Quantum Max Cut on a graph with 7 vertices and 7 edges

On 7 qubits, hᵢⱼ = (1 − SWAPᵢⱼ)/2 projects on a singlet. Bound the top eigenvalue λ of Σ hᵢⱼ over the 7 edges 1–2, 2–3, 2–4, 4–5, 5–6, 5–7, 6–7.

Bounds are rounded outwards (lower ones down, upper ones up). Percentages come from the printed bounds, and the share of λ that the matching achieves is rounded down.

Any state's score bounds λ from below. A maximum cut, {1,3,4,6,7} | {2,5}, misses 6–7, and scores 6/2 as a product state. Singlets on the matching 2–3, 4–5, 6–7 leave 1/4 on the other edges, and score 3 + 4/4 = 4.

From above, a star of d edges has Σh ≤ (d+1)/2, so the positive parts of 2⟨h⟩ − 1 form a fractional matching. Its dual, yᵢ + yⱼ ≥ 1 with y = 1 on {2,5,7} (0 elsewhere), gives λ ≤ (7 + 3)/2 = 5.

Squares of Hermitian operators are nonnegative, and expand by h² = h and {hᵢⱼ, hᵢₖ} = (hᵢⱼ + hᵢₖ − hⱼₖ)/2.
  (5 − 3(h₁₂ + h₂₃) − h₂₄)² = 25 − 15(h₁₂ + h₂₃) − 6h₂₄ − 4.5h₁₃ − 1.5(h₁₄ + h₃₄), weight 4
  (5 − 2h₂₄ − 4h₄₅)² = 25 − 12h₂₄ − 20h₄₅ − 4h₂₅, weight 3
  (3 − 2(h₅₆ + h₅₇ + h₆₇))² = 9 − 6(h₅₆ + h₅₇ + h₆₇), weight 10
The weighted sum is ≥ 0, with constant 4×25 + 3×25 + 10×9 = 265. Dropping non-edges, each coefficient of −h should reach 60:
  1–2, 2–3: 4×15 = 60
  2–4: 4×6 + 3×12 = 60
  4–5: 3×20 = 60
  5–6, 5–7: 10×6 = 60
  6–7: 10×6 = 60
So λ ≤ 265/60 < 4.4167.

Diagonalization certifies 4.35463 ≤ λ ≤ 4.35464. Measured from the lower end, the stars are 15% off and these squares 1.4%. At level k of a hierarchy, a semidefinite program finds the best sum of squares of degree-k polynomials in Paulis or swaps:
  Pauli level 1 (12 moments): λ ≤ 5.8751, 35% off
  swap level 1 (53 moments): λ ≤ 4.3576, 0.068% off
  Pauli level 2 (53 moments): λ ≤ 4.35464, <0.001% off
  swap level 2 (89 moments, 0.3 s): λ ≤ 4.35464, <0.001% off

Uncertified ⟨h⟩ at swap level 1 (in brackets, the top eigenstate), for one edge of each symmetry class: 0.72 (0.72) on 1–2, 0.48 (0.47) on 2–4, 0.94 (0.94) on 4–5, 0.25 (0.25) on 5–6, 1.00 (1.00) on 6–7. Summed before rounding, the relaxation puts 2.858 on 1–2, 2–3, 2–4, 4–5, whose top eigenvalue is ≈ 2.855. That constraint alone gives 4.35464, closing over 99% of the gap.

Total spin 7/2 scores 0. For each lower total spin S, the top eigenvalue, and its bound from swap level 1 with ⟨hS²⟩ = S(S+1)⟨h⟩ imposed:
  S = 5/2, irrep [6,1], dimension 7 − 1 = 6: x/2 ≈ 2.207, where x² − 6x + 7 = 0; bound 2.208
  S = 3/2, irrep [5,2], dimension 21 − 7 = 14: x/2 ≈ 3.954, where x⁴ − 16x³ + 82x² − 150x + 60 = 0; bound 3.977
  S = 1/2, irrep [4,3], dimension 35 − 21 = 14: x/2 ≈ 4.355, where x³ − 19x² + 115x − 221 = 0; bound 4.357
Only S = 1/2 has a bound reaching λ.

By the printed squares alone, the matching achieves 4/4.4167 ≥ 90.5% of λ.